Rydberg blockade on a 14-site patch of the honeycomb lattice, at detuning Δ = −1

14 atoms sit on a triangular grid of spacing 1 (dots are empty):
 .   .   1   2
   .   3   .   4
 .   .   5   6
   7   8   .   .
 9   .  10  11
  12  13   .  14
A radius of 2.3 blockades 45 pairs. No such pair may be doubly excited. In units of half the Rabi frequency, H = −Σ σˣᵢ − Δk on the allowed configurations, where k counts excited atoms and Δ = −1. Bound the lowest energy E₀.

Bounds, including those on Hψ/ψ, ⟨k⟩ and the cliques' levels, are rounded outwards (lower ones down, upper ones up). Widths come from the printed bounds.

Keeping the blockade only inside the cliques {1…6}, {7,8,9,10,12,13}, {11,14} enlarges the space, which can only lower the energy. Each clique is then a superatom whose drive grows as √size, with lowest level −(−1 + √(1 + 4×6))/2 = −2 and −(−1 + √(1 + 4×2))/2 = −1, so E₀ ≥ −2×2 − 1 = −5.

Off-diagonal elements are ≤ 0, so E₀ ≥ min Hψ/ψ for any ψ > 0 (Barta). The N(k) configurations with k excitations leave at most F(k) atoms free to be excited. Take ψ = 0.39ᵏ. Then Hψ/ψ (last column) is lowest for an excited set that leaves the most free:
k | N | such a set | its free atoms | F | −k/0.39 + k − 0.39F ≥
0 | 1 | {} | {1…14} | 14 | −5.46
1 | 14 | {14} | {1…9,12} | 10 | −5.47
2 | 46 | {9,14} | {1…6} | 6 | −5.47
3 | 30 | {1,7,11} | {} | 0 | −4.7
So this ψ gives E₀ ≥ −5.47. From above, ψ = 0.35ᵏ weights the rows by N×0.1225ᵏ ≈ 1, 1.72, 0.690, 0.0551. The unrounded weights give ⟨k⟩ ≥ 0.942, so E₀ ≤ −(−1 + 2/0.35)⟨k⟩ ≤ −4.44.

Now let ψ be any function of k. Barta gives E₀ ≥ −5.4 if every ratio r(k) = ψ(k+1)/ψ(k) has F(k)r(k) ≤ 5.4 + k − k/r(k−1). Rounding each down:
  r(0) = 5.4/14 → 0.3857
  r(1) = (5.4 + 1 − 1/0.3857)/10 → 0.3807
  r(2) = (5.4 + 2 − 2/0.3807)/6 → 0.3577
and finally 5.4 + 3 − 3/0.3577 ≈ 0.013 ≥ 0. This is a tridiagonal eigenproblem with squared off-diagonals (k+1)F(k) = 14, 20, 18. Rayleigh's upper bound replaces F(k) by its mean (k+1)N(k+1)/N(k), giving 14, 2²×46/14 ≈ 13.1, 3²×30/46 ≈ 5.87.

Or each excited atom brings its own factor:
atoms | neighbours | factor | true occupation ≈
14 | 14: {10,11,13} | 0.51 | 0.15
1, 2, 4 | 1: {2…6} | 0.33 | 0.08
9, 12 | 9: {7,8,10,12,13} | 0.35 | 0.09
11 | 11: {5,6,8,10,13,14} | 0.48 | 0.08
3 | 3: {1,2,4…8} | 0.33 | 0.05
7 | 7: {3,5,8,9,10,12,13} | 0.35 | 0.06
13 | 13: {7…12,14} | 0.26 | 0.04
6 | 6: {1…5,8,10,11} | 0.33 | 0.04
5 | 5: {1,2,3,4,6,7,8,10,11} | 0.33 | 0.04
8 | 8: {3,5,6,7,9…13} | 0.34 | 0.04
10 | 10: {5…9,11,12,13,14} | 0.26 | 0.03
Of the 91 configurations, none is worse than the first of these three:
  {3,9,11} excited, none free: 3 − 1/0.33 − 1/0.35 − 1/0.48 ≥ −4.971
  {1,9,11} excited, none free: 3 − 1/0.33 − 1/0.35 − 1/0.48 ≥ −4.971
  {1,7,11} excited, none free: 3 − 1/0.33 − 1/0.35 − 1/0.48 ≥ −4.971
So E₀ ≥ −4.971, against −5.47 with one factor.

Barta's and Rayleigh's bounds, each optimized separately, with parameters counted after symmetry and widths relative to the 4.5311 that driving provably gains:
  ψ(k), from the two tridiagonal eigenvalues (3 parameters): [−5.3988, −4.4579], 21%
  a factor per excited atom (11 parameters): [−4.8942, −4.5252], 8.1%
  × a function of k (13 parameters): [−4.6686, −4.5279], 3.1%
  × a factor per free atom (21 parameters): [−4.5432, −4.5310], 0.27%
  × pair factors at distance 2 in the blockade graph (36 parameters, 0.1 s): [−4.5351, −4.5310], 0.090%
  eigenvector (all 91 configurations): [−4.5312, −4.5311]

Eigenvectors also give E₀ ≥ −4.2999 at Δ = −1.25 and −4.7817 at −0.75. By concavity in Δ, the ground state's ⟨k⟩ lies between 4(4.5311 − 4.2999) = 0.9248 and 4(4.7817 − 4.5311) = 1.0024.